Width of the second band of the optical superlattice 3 cos 2x − 8 cos 4x

An atom on the infinite line has H = −d²/dx² + V with V = 3 cos 2x − 8 cos 4x, of period π, in recoil units. Bound the width of band 2, counting the lowest as 1.

Bounds are rounded outwards (lower ones down, upper ones up). Percentages, and bounds on the width for this V, come from the printed numbers.

V is even, so by Floquet theory gap n lies between the levels aₙ and bₙ that grow out of cos nx and sin nx. Band 2 runs from max(a₁, b₁) to min(a₂, b₂), and bounding all four as below shows that these are a₁ and a₂. Adding the amplitudes gives V ≥ v = −11.

a₁ is the lowest level among cos x, cos 3x, cos 5x, …, where
V cos x = 1.5 cos x − 2.5 cos 3x − 4 cos 5x
V cos 3x = −2.5 cos x + 1.5 cos 5x − 4 cos 7x
V cos 5x = −4 cos x + 1.5 cos 3x + 1.5 cos 7x − 4 cos 9x
V cos 7x = −4 cos 3x + 1.5 cos 5x + 1.5 cos 9x − 4 cos 11x
Twice the mean of f(H − E)g, for f and g up to cos 7x, is the matrix

  [2.5 − E, −2.5, −4, 0]
  [−2.5, 9 − E, 1.5, −4]
  [−4, 1.5, 25 − E, 1.5]
  [0, −4, 1.5, 49 − E]

At E = 1.1573 its pivots in Gaussian elimination (exact in sign) are 1.34, 3.19, 0.830 and −0.0244. As one is negative, min–max gives a₁ < 1.1573. On the omitted waves H − E ≥ q² + v − E, where q ≥ 9 is the wave number. So the Schur complement is at least the matrix minus Σ uuᵀ/(q² + v − E), with u each wave's column of couplings. For the lower bound take E = 1.1531:

omitted | u | denominator
cos 9x | (0, 0, −4, 1.5) | 81 − 11 − 1.1531 = 68.8469
cos 11x | (0, 0, 0, −4) | 121 − 11 − 1.1531 = 108.8469

The entries that change are
(3, 3): 23.8469 − 16/68.8469 ≈ 23.61450
(3, 4): 1.5 + 6/68.8469 ≈ 1.58715
(4, 4): 47.8469 − 2.25/68.8469 − 16/108.8469 ≈ 47.66722

The pivots become 1.35, 3.21, 0.790 and 0.0223. As none is negative, a₁ ≥ 1.1531.

a₂ is the second level among 1, cos 2x, cos 4x, …, where
V × 1 = 3 cos 2x − 8 cos 4x
V cos 2x = 1.5 − 4 cos 2x + 1.5 cos 4x − 4 cos 6x
V cos 4x = −4 + 1.5 cos 2x + 1.5 cos 6x − 4 cos 8x
V cos 6x = −4 cos 2x + 1.5 cos 4x + 1.5 cos 8x − 4 cos 10x
Up to cos 6x the matrix is

  [−2E, 3, −8, 0]
  [3, −E, 1.5, −4]
  [−8, 1.5, 16 − E, 1.5]
  [0, −4, 1.5, 36 − E]

At E = 1.4487 its pivots are −2.90, 1.66, 8.88 and −0.000414. As two are negative, a₂ < 1.4487. For the lower bound take E = 1.4435:

omitted | u | denominator
cos 8x | (0, 0, −4, 1.5) | 64 − 11 − 1.4435 = 51.5565
cos 10x | (0, 0, 0, −4) | 100 − 11 − 1.4435 = 87.5565

The entries that change are
(3, 3): 14.5565 − 16/51.5565 ≈ 14.246161
(3, 4): 1.5 + 6/51.5565 ≈ 1.616377
(4, 4): 34.5565 − 2.25/51.5565 − 16/87.5565 ≈ 34.330119

The pivots become −2.89, 1.67, 8.68 and 0.00895. As only one is negative, a₂ ≥ 1.4435.

So 0.2862 ≤ a₂ − a₁ ≤ 0.2956. With other numbers of waves in each sector:

waves | a₁ | a₂ | uncertainty/width | time
2 | [0.74, 1.65] | [0.8, 2.2] | 794% | 3 ms
3 | [1.147, 1.175] | [1.32, 1.71] | 144% | 2 ms
4 | [1.1531, 1.1573] | [1.4435, 1.4487] | 3.2% | 2 ms
5 | [1.153690, 1.153737] | [1.4443, 1.4456] | 0.46% | 3 ms
6 | [1.1536948, 1.1536992] | [1.4444567, 1.4444619] | 0.0033% | 3 ms
7 | [1.15369511, 1.15369514] | [1.44445710, 1.44445804] | 0.00033% | 3 ms

The width therefore lies in [0.29076196, 0.29076293], about 9.7% of the free value 4 − 1.

A band's Wannier function is centred on x = 0 if its two edges have the same parity, and on π/2 otherwise (Kohn, Zak). Certified with up to 24 waves, and rounded outwards:

band | bottom | top | centre
1 | a₀ ≥ −3.757 | b₁ ≤ −3.722 | π/2
2 | a₁ ≥ 1.153 | a₂ ≤ 1.445 | 0
3 | b₂ ≥ 7.093 | a₃ ≤ 8.998 | π/2
4 | b₃ ≥ 11.165 | b₄ ≤ 15.916 | 0

Changing one amplitude:

amplitude of cos 4x | width of band 2
8 | [0.470, 0.471]
0 | [1.64, 1.65]
−4 | [0.952, 0.953]
−8 | [0.290, 0.291]
−16 | [0.0294, 0.0295]
−24 | [0.00402, 0.00403]